Low levels of a Molière-type screened nucleus, bounded by tangent power laws

In the continuum in three dimensions, H = −½∇² + V(r) in atomic units, with V(r) = −25(0.35e^(−r) + 0.55e^(−4r) + 0.1e^(−20r))/r. A level (n,ℓ) has n radial nodes and angular momentum ℓ. Bound (0,0), (0,1), (1,0), (1,1), (2,0) and (3,0), with errors relative to each level's binding energy.

Bounds are rounded outwards (lower ones down, upper ones up). Errors and gaps come from the printed numbers.

Here V′ = 8.75(1 + r)e^(−r)/r² + 13.75(1 + 4r)e^(−4r)/r² + 2.5(1 + 20r)e^(−20r)/r² is positive, and V″ = −8.75(2 + 2r + r²)e^(−r)/r³ − 27.5(1 + 4r + 8r²)e^(−4r)/r³ − 5(1 + 20r + 200r²)e^(−20r)/r³. If V is a convex function of h(r), each tangent c + a h lies below V and bounds every level from below, by min–max. Concavity gives upper bounds. Any contact radius t is valid. The tables round the best t, and give the tangent's a and c, the level in the potential a h, and the bound that results. Errors are measured from the middle of the node count's intervals, in the last table.

For h = −1/r, rV″ + 2V′ = −8.75e^(−r) − 220e^(−4r) − 1000e^(−20r) is negative, so V is concave in h. Then a = 8.75(1 + t)e^(−t) + 13.75(1 + 4t)e^(−4t) + 2.5(1 + 20t)e^(−20t) and c = 8.75e^(−t) + 55e^(−4t) + 50e^(−20t). The Coulomb levels give E ≤ c − 0.5a²/N², with N = n + ℓ + 1. This is best where t³V′ = 8.75t(1 + t)e^(−t) + 13.75t(1 + 4t)e^(−4t) + 2.5t(1 + 20t)e^(−20t) equals N².
level | N | t | a | c | level of a h | upper | error
(0,0) | 1 | 0.041 | 24.33092 | 77.101 | −295.997 | −218.8 | 2.6%
(0,1) | 2 | 0.2 | 19.9465 | 32.79 | −49.73 | −16.9 | 16%
(1,0) | 2 | 0.2 | 19.9465 | 32.79 | −49.73 | −16.9 | 30%
No tangent was found that puts (1,1), (2,0) or (3,0) appreciably below the threshold.

From below, V ≥ −25/r gives E ≥ −312.5/N²: −313 for (0,0), −78.2 for (0,1), −78.2 for (1,0), −34.8 for (1,1), −34.8 for (2,0) and −19.6 for (3,0).

A validated node count gives the true levels. They are shown with the gap between the best bounds above (or the threshold, for want of an upper one), the uncertified mean radius, and the local power 1 + rV″/V′ there:
level | E between | envelope gap | ⟨r⟩ | power
(0,0) | −224.68 and −224.67 | 42% | 0.0624 | −1.08
(0,1) | −20.11 and −20.10 | 305% | 0.257 | −1.32
(1,0) | −24.11 and −24.10 | 254% | 0.290 | −1.37
(1,1) | −1.356 and −1.355 | 2570% | 1.02 | −1.95
(2,0) | −2.391 and −2.390 | 1460% | 0.933 | −1.92
(3,0) | −0.02084 and −0.02083 | 94100% | 4.63 | −4.81

Of the five steps between these levels in order of energy, the envelopes prove (0,0) < (1,0). Concavity in −1/r itself (Baumgartner–Grosse–Martin) puts (1,0) below (0,1) and (2,0) below (1,1), in fact by 4.0 and 1.0.